Is Seidl's plan optimal for three electrons with a softened Coulomb repulsion?

On a continuous line, the unit cells from x = 0 to 12 have constant densities ρ = A 0.15, B 0.2, C 0.2, D 0.3, E 0.35, F 0.5, G 0.35, H 0.3, J 0.2, K 0.2, L 0.15, M 0.1. Pairs at distance d repel with w = 1/√(d² + 49). V is the least mean repulsion of any plan, a joint distribution of the 3 positions with density ρ.

Bounds on V are rounded outwards (lower ones down, upper ones up), and percentages come from the printed numbers. Numbers after “at least” are rounded down, and those after “within” up, as is the constant κ.

With ∫xρ = 17.1 and ∫x²ρ = 121.80, the mean d² of a pair is at most (121.80 − 292.41/3) ≈ 24.3, which would need a fixed centre of mass. As w is falling and convex in d², V ≥ 0.350.

The running totals of ρ are 0.15, 0.35, 0.55, 0.85, 1.2, 1.7, 2.05, 2.35, 2.55, 2.75, 2.9, 3. Seidl's plan puts particles where they reach t, t + 1 and t + 2, for t uniform in (0, 1), moving linearly through
t | positions | repulsion, at the unrounded positions
0 | 0, 4.43, 6.86 | 0.358
0.05 | 0.33, 4.57, 7 | 0.361
0.15 | 1, 4.86, 7.33 | 0.366
0.2 | 1.25, 5, 7.5 | 0.367
0.35 | 2, 5.3, 8 | 0.371
0.55 | 3, 5.7, 9 | 0.371
0.7 | 3.5, 6, 9.75 | 0.367
0.75 | 3.67, 6.14, 10 | 0.366
0.85 | 4, 6.43, 10.67 | 0.361
0.9 | 4.14, 6.57, 11 | 0.358
1 | 4.43, 6.86, 12 | 0.347
Integrating over t gives V ≤ 0.36534209. The plan would be optimal if w were convex in d, but w is concave below d ≈ 4.95. The tangent at d = 8.91 stays under w down to 0, and using it on that stretch makes w convex and gives V ≥ 0.35051964. The two differ because neighbours come within 2.43.

A plan on cell centres becomes a continuous one, with the same distances, when all particles slide together across their cells. This one gives V ≤ 0.36244:
probability | cells | d | repulsion, rounded
0.05 | AFH | 5, 7, 2 | 0.116248 + 0.101015 + 0.137361 = 0.354624
0.05 | AGG | 6, 6, 0 | 0.108465 + 0.108465 + 0.142857 = 0.359787
0.05 | AGH | 6, 7, 1 | 0.108465 + 0.101015 + 0.141421 = 0.350901
0.2 | BGH | 5, 6, 1 | 0.116248 + 0.108465 + 0.141421 = 0.366134
0.2 | CFJ | 3, 6, 3 | 0.131306 + 0.108465 + 0.131306 = 0.371077
0.05 | DEK | 1, 6, 5 | 0.141421 + 0.108465 + 0.116248 = 0.366134
0.15 | DFK | 2, 6, 4 | 0.137361 + 0.108465 + 0.124035 = 0.369861
0.1 | DFL | 2, 7, 5 | 0.137361 + 0.101015 + 0.116248 = 0.354624
0.05 | EEL | 0, 6, 6 | 0.142857 + 0.108465 + 0.108465 = 0.359787
0.1 | EEM | 0, 7, 7 | 0.142857 + 0.101015 + 0.101015 = 0.344887

For a lower bound, take any plan and round each coordinate up or down at random, independently and without bias, to a mesh of spacing h. That adds a variance of h²/6 on average, so if w″ ≤ κ the repulsion rises by at most κh²/6 for each pair, or κh²/2 in all. Here w″ peaks at d² = 73.5, and κ = 0.000591 suffices. Whatever the plan, each cell's weight goes equally to its ends, giving node occupations m. So for any potential u on the nodes, the rounded plan costs at least the mesh bound, Σmu + min(repulsion − Σu), minimized over all their configurations. For h = 1, with an optimal u rounded:
x = 0, 1, 2, 3, 4, 5, 6, 7, 8, 9, 10, 11, 12: m = 0.075, 0.175, 0.2, 0.25, 0.325, 0.425, 0.425, 0.325, 0.25, 0.2, 0.175, 0.125, 0.05; u = 0.01163, 0.02653, 0.04176, 0.05682, 0.06833, 0.07467, 0.07589, 0.06988, 0.0587, 0.04486, 0.02963, 0.01439, 0
Rounded down, Σmu is 0.167609 and the minimum is 0.193497, with particles at 1, 7 and 7.

Finer meshes, with upper bounds from sliding plans across cells of side h (the best of which stands for V in gap/V), give
h | nodes | mesh bound | κh²/2, rounded up | V ≥ | V ≤ | gap/V | time
1 | 13 | 0.36110 | 0.00030 | 0.36080 | 0.36244 | 0.45% | 0.02 s
1/2 | 25 | 0.36159 | 0.00008 | 0.36151 | 0.36192 | 0.11% | 0.01 s
1/4 | 49 | 0.361701 | 0.000019 | 0.361682 | 0.361784 | 0.028% | 0.03 s
1/8 | 97 | 0.3617325 | 0.0000047 | 0.3617278 | 0.3617541 | 0.0073% | 0.1 s
1/16 | 193 | 0.3617412 | 0.0000012 | 0.3617400 | 0.3617464 | 0.0018% | 0.6 s
1/32 | 385 | 0.36174319 | 0.00000029 | 0.36174290 | 0.36174452 | 0.00045% | 3 s

In the finest mesh plan, particles can coincide, and the centre of mass has variance 0.45, against 1.2 in Seidl's. A particle's mean distance to its nearest neighbour, by its cell, is (uncertified)
cell | A | B | C | D | E | F | G | H | J | K | L | M
Seidl's plan | 4.14 | 3.59 | 3.00 | 2.53 | 2.44 | 2.70 | 2.44 | 2.53 | 3.00 | 3.59 | 4.14 | 4.79
mesh plan | 6.14 | 4.65 | 3.20 | 1.69 | 0.52 | 2.16 | 0.80 | 1.21 | 2.80 | 4.20 | 5.62 | 6.86

The best of these bounds are 0.36174290 ≤ V ≤ 0.36174452, so Seidl's plan is too high by at least 0.99%. Changing the range in w = 1/√(d² + s), and taking the better of the mesh h = 1/16 and the bounds from Seidl's plan:
s | V ≥ | V ≤ | Seidl's plan | which is
4 | 0.692817 | 0.692860 | 0.692860 | within 0.0063%, but not proved optimal
16 | 0.52363 | 0.52366 | 0.52525 | too high by at least 0.30%
121 | 0.25131 | 0.25132 | 0.25309 | too high by at least 0.70%
441 | 0.139238 | 0.139240 | 0.139682 | too high by at least 0.31%